The best order of 8 unequal ions on a ring

8 classical particles move on a circle of radius 1: 2 of kind A (charge q = 1), 3 of kind B (charge q = 2), 2 of kind C (charge q = 3) and 1 of kind D (charge q = 6). A pair at chord distance r adds qq′/r. Find the order in the ground state, and enclose its energy E₀.

Bounds, including the cost of other orders, are rounded outwards (lower ones down, upper ones up), and the closest rival's energy down and its slack up. Percentages come from the printed bounds.

Clusters first. Each pair is best off diametrically opposite, which gives AA 1 × 0.5, AB 6 × 1, AC 4 × 1.5, AD 2 × 3, BB 3 × 2, BC 6 × 3, BD 3 × 6, CC 1 × 4.5, CD 2 × 9. So E₀ ≥ 83. The sum of a triple's three such pair energies has the minimum (certified as below) AAB 2.859 (×3), AAC 3.954 (×2), AAD 7.158 (×1), ABB 4.569 (×6), ABC 6.228 (×12), ABD 11.073 (×6), ACC 8.437 (×2), ACD 14.895 (×4), BBB 6.928 (×1), BBC 9.206 (×6), BBD 15.816 (×3), BCC 12.079 (×3), BCD 20.409 (×6), CCD 25.733 (×1). Each pair lies in 6 triples, and dividing the total by 6 gives E₀ ≥ 93.78. The 70 clusters of 4, divided by 15, give 102.38. The 56 clusters of 5, divided by 20, give 109.64.

In a fixed cyclic order a pair's angle θ stays between 0 and 2π, and with r = 2 sin(θ/2) its energy has a second derivative of at least (1/8)qq′. Under shifts δ with Σqδ = 0, the pairs' Taylor terms ½ × (1/8)qq′(δ − δ′)² add up to (5/4)Σqδ², as Σq = 20. So trial angles with net torques G (per radian) bound their whole order by E ≥ E_trial − Σ (1/5)G²/q. Take ABCBCBAD at 0, 33.9, 80.7, 127.5, 174.3, 221.2, 255, 307.5 degrees. For each later particle, a row gives the distance, the pair energy and the torque on that particle, each calculated from the angles.
A₁ | 0.583, 3.430096, 5.6272 | 1.295, 2.316763, 1.3635 | 1.794, 1.114985, 0.2749 | 1.998, 1.501858, 0.0374 | 1.872, 1.068308, −0.2008 | 1.587, 0.630236, −0.2418 | 0.885, 6.7829, −6.8772
B₂ | 0.794, 7.553861, 8.728 | 1.458, 2.743602, 1.2882 | 1.882, 3.188502, 0.574 | 1.996, 2.004065, −0.0639 | 1.873, 1.067958, −0.2002 | 1.369, 8.764919, −4.6668
C₃ | 0.794, 7.553861, 8.728 | 1.458, 6.173105, 2.8985 | 1.882, 3.187502, 0.5722 | 1.998, 1.501858, 0.0374 | 1.836, 9.806543, −2.1218
B₄ | 0.794, 7.553861, 8.728 | 1.459, 2.741357, 1.2849 | 1.794, 1.114985, 0.2749 | 2, 6, 0
C₅ | 0.796, 7.538661, 8.6896 | 1.295, 2.316763, 1.3635 | 1.836, 9.806543, 2.1218
B₆ | 0.581, 3.439947, 5.6611 | 1.368, 8.773075, 4.6794
A₇ | 0.885, 6.7829, 6.8772
particle | G | slack
A₁ | 0.0168 | 5.64×10⁻⁵
B₂ | −0.0321 | 0.000103
C₃ | −0.0228 | 3.47×10⁻⁵
B₄ | 0.0033 | 1.09×10⁻⁶
C₅ | 0.063 | 0.000265
B₆ | −0.0585 | 0.000342
A₇ | 0.0177 | 6.27×10⁻⁵
D₈ | 0.0126 | 5.29×10⁻⁶
The rows' pair energies sum to 16.845146 + 25.322907 + 28.222869 + 17.410203 + 19.661967 + 12.213022 + 6.7829. The minimum for ABCBCBAD is therefore in [126.45814, 126.45902].

trial for ABCBCBAD | lower | upper | gap/E₀
equal spacing | 111 | 128 | 13%
equilibrium rounded to 5° | 125.0 | 126.6 | 1.3%
equilibrium rounded to 1° | 126.409 | 126.465 | 0.044%
equilibrium rounded to 0.1° | 126.45814 | 126.45902 | 0.00070%
Measured from the final upper bound, the cluster bounds leave 34%, 26%, 19% and 13%.

The closest rival, ABBCBCAD, taken at 0, 33.6, 73.9, 120.4, 167.2, 214.3, 254.4, 307.7, has the torques 0.0256, −0.019, 0.0092, −0.0143, 0.0295, −0.0085, −0.0011, −0.0214, so it can't go below its energy less its slack, 126.4737 − 0.0003 = 126.4734. Certifying all 108 orders (up to rotation and reflection) at their equilibria, in interval arithmetic, took 0.1 s. The table has the lowest 14 and the highest two.
rank | order | spacings, each to the nearest degree | E, at least
1 | ABCBCBAD | 34, 47, 47, 47, 47, 34, 52, 52 | 126.45894
2 | ABBCBCAD | 34, 40, 46, 47, 47, 40, 53, 52 | 126.4737
3 | ABCBBCAD | 34, 47, 46, 40, 47, 40, 53, 53 | 126.4747
4 | ABBCCBAD | 34, 40, 47, 54, 47, 34, 53, 52 | 126.4898
5 | ACBBBCAD | 40, 47, 40, 40, 47, 40, 53, 53 | 126.4982
6 | ABBBCCAD | 33, 40, 40, 47, 54, 40, 53, 52 | 126.5208
7 | ABCACBBD | 34, 47, 38, 38, 47, 41, 62, 53 | 126.5254
8 | ACACBBBD | 40, 38, 38, 46, 40, 41, 62, 53 | 126.5391
9 | ABCBCABD | 34, 47, 47, 47, 38, 33, 62, 53 | 126.5400
10 | ABBCACBD | 34, 40, 46, 38, 38, 48, 63, 52 | 126.5493
11 | ABDACBBC | 33, 62, 53, 40, 47, 40, 46, 38 | 126.5576
12 | AACBCBBD | 26, 38, 47, 47, 47, 41, 62, 52 | 126.561
13 | ABBCCABD | 34, 40, 47, 53, 38, 33, 62, 52 | 126.567
14 | ABCBBDAC | 32, 46, 47, 41, 62, 53, 40, 38 | 126.570
107 | ABABCDCB | 31, 31, 32, 47, 70, 70, 47, 32 | 127.094
108 | AABBCDCB | 24, 31, 40, 47, 70, 70, 47, 31 | 127.153
The first equilibrium's energy is at most 126.45895. So 126.45894 ≤ E₀ ≤ 126.45895, and the ground state is ABCBCBAD. Any inequivalent order costs at least 0.014 more, about 0.011% of E₀.